Four spin-½ fermions in a harmonic trap with a dimple, in one dimension

Four spin-½ fermions (ħ = m = 1) move in the continuum on the whole line, in the potential v(x) = 0.125x² − exp(−x²). They have the softened dipolar repulsion w(r) = 2/(r² + 0.5625)^(3/2). E is the lowest singlet, and E′ the lowest triplet.

Bounds, including those on v, orbital energies and Onsager's cost, are rounded outwards (lower ones down, upper ones up). Gaps come from the printed numbers.

Cutting the line at ±8 with Neumann conditions can only lower E, and v ≥ 7.999 outside. With one, two, three or four particles out there, their repulsion dropped and the rest bounded as below, the energy is at least 2.007 + 7.999 = 10.006, 0.450 + 2 × 7.999 = 16.448, −0.400 + 3 × 7.999 = 23.597 or 4 × 7.999 = 31.996. So a lower bound for |x| < 8 holds on the whole line, up to 10.006.

Inside the cuts, orbitals 1 to 5 have energies of at least −0.400, 0.519, 1.086, 1.602, 2.122. Dropping w gives E ≥ −2 × 0.400 + 2 × 0.519 = 0.238.

Onsager: w is positive definite, so the four particles with countercharges 0.5, 0.7, 0.7 and 0.5 at −2.75, −0.75, 0.75 and 2.75 have energy ≥ 0, self-terms included. In place of their repulsion, v gains 0.5w(|x + 2.75|) + 0.7w(|x + 0.75|) + 0.7w(|x − 0.75|) + 0.5w(|x − 2.75|), at a cost of ½(4 + 0.5² + 0.7² + 0.7² + 0.5²)w(0) + 0.49w(1.5) + 0.7w(2) + 0.7w(3.5) + 0.25w(5.5) ≤ 13.375. The new levels inside the cuts give E ≥ 2 × 2.360 + 2 × 2.600 − 13.375 = −3.455, worse than dropping w.

A preliminary trial state gives E ≤ 4.34. Bazley's inequality w ≥ P[P(w + c)⁻¹P]⁻¹P − c holds for any projection P and shift c > 0. If P keeps the orbital products with energy under the cutoff 4.34 + 6c, all others stay at or above 4.34, and a finite matrix gives the bound. Projected singly, the pairs in the orbitals (1,1,2,2), even or odd under exchange, would trade means for harmonic means:
pair | number | ⟨w⟩ | 1/⟨1/(w + 0.15)⟩ − 0.15
(1,1) even | 1 | 2.202 | 0.994
(1,2) odd | 3 | 1.185 − 0.617 ≈ 0.568 | 0.272
(1,2) even | 1 | 1.185 + 0.617 ≈ 1.802 | 0.660
(2,2) even | 1 | 1.302 | 0.282
First order is about 0.238 + 2.202 + 3 × 0.568 + 1.802 + 1.302 ≈ 7.248. The cutoff 5.24 keeps 78 singlets and gives 3.907. The best trial state's main configurations in the first eight orbitals have these uncertified weights.
orbitals | energy | in that matrix's lowest state | in the best trial state
(1,1,2,4) | −2 × 0.400 + 0.519 + 1.602 = 1.321 | 0.3175 | 0.2643
(1,1,3,3) | −2 × 0.400 + 2 × 1.086 = 1.372 | 0.2018 | 0.1284
(1,1,2,2) | −2 × 0.400 + 2 × 0.519 = 0.238 | 0.1212 | 0.1026
(1,1,4,4) | −2 × 0.400 + 2 × 1.602 = 2.404 | 0.1135 | 0.1007
(1,1,3,5) | −2 × 0.400 + 1.086 + 2.122 = 2.408 | 0.0989 | 0.0847
(1,2,3,4) | −0.400 + 0.519 + 1.086 + 1.602 = 2.807 | 0.0154 | 0.0452
(1,2,2,3) | −0.400 + 2 × 0.519 + 1.086 = 1.724 | 0.0074 | 0.0392
all others | – | 0.1243 | 0.2349

Rayleigh–Ritz with walls at ±8 gives upper bounds, and gaps are relative to w's effect, 3.98.
c | cutoff | Neumann states | lower | upper | gap | time
0.15 | 5.24 | 78 | 3.90 | 4.35 | 11% | 60 ms
0.5 | 7.34 | 239 | 4.13 | 4.25 | 3.0% | 0.10 s
1 | 10.34 | 821 | 4.189 | 4.215 | 0.65% | 0.46 s
At the fixed cutoff 7.34, c = 0.025 gives 4.017, c = 0.25 gives 4.105, c = 0.5 gives 4.136 and c = 0.55 gives only the omitted states' 7.34 − 6 × 0.55 = 4.04. Altogether 4.189 ≤ E ≤ 4.215.

The same method encloses the other states.
state | bound without w (inside the cuts) | main orbitals and weight | lower | upper | minus E
lowest triplet | 0.805 | (1,1,3,4), 28% | 4.210 | 4.239 | [−0.005, 0.050]
lowest quintet | 2.807 | (1,2,3,4), 68% | 4.563 | 4.582 | [0.348, 0.393]

Other repulsions give:
w | E | E′ − E (≥ 0 by Lieb–Mattis)
0.2/(r² + 0.5625)^(3/2) | [0.8937, 0.9032] | [0.4114, 0.4291]
0.5/(r² + 0.5625)^(3/2) | [1.726, 1.757] | [0.227, 0.284]
1/(r² + 0.5625)^(3/2) | [2.803, 2.847] | [0.061, 0.145]
3/(r² + 0.5625)^(3/2) | [5.029, 5.051] | [0, 0.045]